The three lowest ¹D° levels of He, with the repulsion screened at κ = 0.06

Two electrons move in continuous space around a fixed nucleus of charge 2. In atomic units,
H = p₁²/2 + p₂²/2 − 2/r₁ − 2/r₂ + exp(−0.06r₁₂)/r₁₂.
The ¹D° sector has L = 2, odd parity and symmetry in the positions of 1 and 2. It has no s orbitals, so its continuum starts at E∞ = −0.5, the 2p energy of He⁺. Enclose its lowest levels E₁ ≤ E₂ ≤ E₃, relative to the binding energies Bₖ = E∞ − Eₖ, taking the bound on E₄ from a homotopy.

Bounds and the final ranges are rounded outwards (lower ends down, upper ends up), but Ritz values along the path to the nearest. Gaps, shortfalls and margins come from the printed numbers, unless stated otherwise.

The start. Dropping exp(−0.06r₁₂)/r₁₂ leaves the hydrogenic H(0), whose lowest ¹D° levels are at least −0.72223 (2p3d), −0.62500 (2p4d), −0.58000 (2p5d), −0.55556 (2p6d), −0.54082 (2p7d), −0.53125 (2p8d), −0.52470 (2p9d), −0.52000 (2p10d), −0.51653 (2p11d), −0.51389 (2p12d) and −0.51184 (2p13d).

The homotopy. H(t) = H(0) + t × exp(−0.06r₁₂)/r₁₂ increases with t, so a lower bound on a level holds for all later t. Each step picks a t at which level j is still under the known bound ρ on level j + 1, and bounds level j by Temple's inequality, Eⱼ ≥ ⟨H⟩ − σ²/(ρ − ⟨H⟩), for a function of 179 terms with variance σ². It starts from H(0)'s level 6 less a small allowance, and rounds each bound down:
t | known | ⟨H(t)⟩ | σ² | new
0.92 | E₆ ≥ −0.53126 | −0.531365 | 1.37e-8 | E₅ ≥ −0.5315
1 | E₅ ≥ −0.5315 | −0.539354 | 1.79e-8 | E₄ ≥ −0.53936
So the index falls from 6 to 4, and that level's Ritz value at t = 1 is −0.53935.

The lowest Ritz values along the path, in the homotopy's space of 179 terms:
t | E₁ | E₂ | E₃ | E₄ | E₅
0 | −0.72222 | −0.62500 | −0.58000 | −0.55556 | −0.54082
0.25 | −0.68959 | −0.60914 | −0.57162 | −0.55079 | −0.53792
0.5 | −0.65991 | −0.59517 | −0.56427 | −0.54656 | −0.53529
0.75 | −0.63341 | −0.58301 | −0.55782 | −0.54277 | −0.53289
1 | −0.61040 | −0.57252 | −0.55214 | −0.53935 | −0.53067

Temple and Lehmann. Take the bound on E₄ as ρ = −0.53936. No level lies between E₃ and ρ, so (H − E₃)(H + 0.53936) ≥ 0. Any ψ with ⟨H⟩ < −0.53936 and variance σ² then gives E₃ ≥ ⟨H⟩ − σ²/(−0.53936 − ⟨H⟩). Temple's bound uses the third Rayleigh–Ritz function, and Lehmann's the function that maximizes the right-hand side, among
ψ = [Aw₂P(Ω) + Aw₁P(Ω − 2)] exp(−r₁ − 0.26r₂) + Aw₂P(Ω − 2) exp(−1.5r₁ − 1.5r₂) + (1 ↔ 2),
where wⱼ = xⱼ + iyⱼ, A = w₁z₂ − z₁w₂, and each P(n) is any polynomial of degree n in r₁, r₂, r₁₂ (absent for n < 0). The table gives the Ritz upper bound, that function's variance, the two lower bounds, and the gap from Lehmann to Ritz.
Ω | terms | Ritz | σ² | Temple | Lehmann | gap/B₃ | seconds
1 | 4 | −0.250 | 0.0345 | – | – | – | 0.07
2 | 12 | −0.5516 | 1.94e-4 | −0.568 | −0.5605 | 0.17 | 0.2
3 | 28 | −0.5519 | 1.47e-4 | −0.564 | −0.5544 | 0.048 | 0.5
4 | 55 | −0.552099 | 4.67e-5 | −0.5558 | −0.552184 | 0.0016 | 0.9
5 | 96 | −0.552134 | 1.01e-5 | −0.55293 | −0.552171 | 7.1e-4 | 2
6 | 154 | −0.5521404 | 1.51e-6 | −0.55226 | −0.5521487 | 1.6e-4 | 3
Up to Ω = 1 the Ritz value exceeds −0.53936, so no lower bound is given. Interval arithmetic certifies −0.5521487 ≤ E₃ ≤ −0.5521404, and the upper bound gives the scale B₃ ≈ 0.05214.

A certificate of 10 terms:
ψ = (1 + 0.068r₁₂ − 0.023r₂² − 0.0093r₂r₁₂ + 0.0011r₂³ + 0.00028r₂²r₁₂) Aw₂ exp(−r₁ − 0.26r₂) + (−0.1 + 0.0076r₂) Aw₁ exp(−r₁ − 0.26r₂) + (1.2r₁ + 1.3r₁₂) Aw₂ exp(−1.5r₁ − 1.5r₂) + (1 ↔ 2)
has ⟨H⟩ ≈ −0.55028 and σ² ≈ 4.90e-5. Subtracting 4.90e-5/0.01092 gives E₃ ≥ −0.5548, which is 0.051 B₃ short of the upper bound. Refitting without each term in turn, with unrounded coefficients, multiplies the shortfall by 3.1, 1.4, 5.2, 1.4, 6.7, 1.4, 1.1, 1.1, 1.0, 1.0.

Uncertified moments of three trial functions for E₃, where a cusp is the mean logarithmic slope of ψ/A at contact:
function | Ritz, Ω = 2 | Lehmann, Ω = 2 | Ritz, Ω = 6
⟨r₁⟩ = ⟨r₂⟩ | 14.45 | 15.12 | 13.63
⟨r₁₂⟩ | 26.56 | 27.86 | 24.97
⟨1/r₁₂⟩ | 0.05054 | 0.04104 | 0.05359
cusp in r₁ (Kato's value: −1) | −1.002 | −1.001 | −1.000

Level 2. The lower bound on E₃, rounded down, now serves as ρ = −0.5522, with
ψ = [Aw₂P(Ω) + Aw₁P(Ω − 2)] exp(−r₁ − 0.42r₂) + Aw₂P(Ω − 2) exp(−1.5r₁ − 1.5r₂) + (1 ↔ 2).
Ω | terms | Ritz | σ² | Temple | Lehmann | gap/B₂ | seconds
1 | 4 | −0.563 | 0.00147 | −0.70 | −0.613 | 0.69 | 0.06
2 | 12 | −0.5715 | 2.71e-4 | −0.586 | −0.5788 | 0.10 | 0.2
3 | 28 | −0.57249 | 1.62e-5 | −0.57329 | −0.57278 | 0.0040 | 0.3
4 | 55 | −0.572516 | 1.14e-6 | −0.572573 | −0.572548 | 4.4e-4 | 0.5
5 | 96 | −0.5725173 | 8.38e-8 | −0.5725215 | −0.5725200 | 3.7e-5 | 2
6 | 154 | −0.57251738 | 6.56e-9 | −0.57251771 | −0.57251757 | 2.6e-6 | 4
So −0.57251757 ≤ E₂ ≤ −0.57251738, and the upper bound gives the scale B₂ ≈ 0.07252.

A certificate of 9 terms:
ψ = (1 − 0.23r₂ + 0.099r₁₂ + 0.031r₂² − 0.0021r₁r₂ − 0.014r₂r₁₂ + 0.002r₁r₁₂ − 0.0017r₂³ + 0.00019r₂r₁₂²) Aw₂ exp(−r₁ − 0.42r₂) + (1 ↔ 2)
has ⟨H⟩ ≈ −0.57233 and σ² ≈ 3.94e-5. Subtracting 3.94e-5/0.02013 gives E₂ ≥ −0.5743, which is 0.025 B₂ short of the upper bound. Refitted without each term in turn, the shortfall grows by factors of 6.5, 3.9, 3.4, 3.5, 1.1, 2.3, 1.1, 5.2, 1.4.

What mattered for E₂. With the space at Ω = 5 restricted in one way at a time, the unrounded bounds lie this far from the unrounded Ritz value at Ω = 6, in units of B₂:
restriction | terms | Ritz above | Lehmann below
full space | 96 | 4.1e-7 | 3.5e-5
without exp(−1.5r₁ − 1.5r₂) | 76 | 2.7e-6 | 2.1e-4
no r₁₂ in P | 41 | 0.0044 | 0.017
even powers of r₁₂ in P | 60 | 2.5e-4 | 0.0075
P linear in r₁₂ | 68 | 7.8e-6 | 5.2e-4
P quadratic in r₁₂ | 84 | 4.6e-7 | 4.3e-5
only the factor Aw₂ | 76 | 3.4e-6 | 1.6e-4

Level 1. The lower bound on E₂, rounded down, now serves as ρ = −0.5726, with
ψ = [Aw₂P(Ω) + Aw₁P(Ω − 2)] exp(−r₁ − 0.56r₂) + Aw₂P(Ω − 2) exp(−1.5r₁ − 1.5r₂) + (1 ↔ 2).
Ω | terms | Ritz | σ² | Temple | Lehmann | gap/B₁ | seconds
0 | 1 | −0.601 | 0.002356 | −0.684 | −0.684 | 0.75 | 0.03
1 | 4 | −0.60915 | 3.53e-4 | −0.6189 | −0.6169 | 0.070 | 0.04
2 | 12 | −0.610355 | 2.59e-5 | −0.61105 | −0.61058 | 0.0020 | 0.2
3 | 28 | −0.610401 | 2.01e-6 | −0.610455 | −0.610425 | 2.2e-4 | 0.3
4 | 55 | −0.6104035 | 1.75e-7 | −0.6104082 | −0.6104069 | 3.1e-5 | 0.6
5 | 96 | −0.61040362 | 2.06e-8 | −0.61040417 | −0.61040402 | 3.6e-6 | 2
6 | 154 | −0.610403628 | 1.60e-9 | −0.610403671 | −0.610403659 | 2.8e-7 | 4
So −0.610403659 ≤ E₁ ≤ −0.610403628, and the upper bound gives the scale B₁ ≈ 0.1104.

A certificate of 8 terms:
ψ = (1 + 0.11r₁₂ + 0.0078r₂² − 0.018r₁r₂ + 0.018r₁r₁₂ − 0.004r₁₂² + 0.001r₂³) Aw₂ exp(−r₁ − 0.56r₂) + (−0.082) Aw₁ exp(−r₁ − 0.56r₂) + (1 ↔ 2)
has ⟨H⟩ ≈ −0.610392 and σ² ≈ 7.03e-6. Subtracting 7.03e-6/0.037792 gives E₁ ≥ −0.61058, which is 0.0016 B₁ short of the upper bound. Refitted without each term in turn, the shortfall grows by factors of 57, 15, 1.8, 9.0, 9.3, 4.2, 2.0, 3.4.

Where the slack in E₁ is. By quadrature, each range of the larger distance holds these shares of the Ritz function's probability and variance:
max(r₁, r₂) | probability at Ω = 5 | σ² at Ω = 2 | σ² at Ω = 5
below 1 | < 0.1% | 5.9% | 1.4%
1 to 3 | 1.5% | 51.9% | 26.5%
3 to 9 | 64.3% | 27.5% | 64.1%
9 to 20 | 34.0% | 13.8% | 7.4%
above 20 | 0.2% | 0.9% | 0.6%

What the starting level buys:
start at t = 0 | steps in t | E₄ ≥ | margin over E₃'s upper bound, in B₃
E₄ ≥ −0.55556 | none | −0.55556 | too low
E₅ ≥ −0.54082 | 0.88 | −0.54111 | 0.21
E₆ ≥ −0.53126 | 0.92, 1 | −0.53936 | 0.25
E₇ ≥ −0.5247 | 0.95, 1, 1 | −0.53936 | 0.25
E₈ ≥ −0.52 | 0.97, 1, 1, 1 | −0.53936 | 0.25
E₉ ≥ −0.51653 | 0.99, 1, 1, 1, 1 | −0.53936 | 0.25
E₁₀ ≥ −0.51389 | 0.995, 1, 1, 1, 1, 1 | −0.53936 | 0.25
E₁₁ ≥ −0.51184 | 1, 1, 1, 1, 1, 1, 1 | −0.53936 | 0.25

What follows. One unit of energy is about 27.211 eV, and the approximate values come from the lower ends. The last 2 columns show how far each lower bound falls short of the best upper one, divided by that level's scale.
k | Bₖ | ≈ Bₖ in eV | H(0) | Lehmann
1 | 0.110403628 to 0.110403659 | 3.00 | 1.0 | 2.8e-7
2 | 0.07251738 to 0.07251757 | 1.97 | 0.72 | 2.6e-6
3 | 0.0521404 to 0.0521487 | 1.42 | 0.53 | 1.6e-4
The fourth ¹D° level is bound by at most 0.040.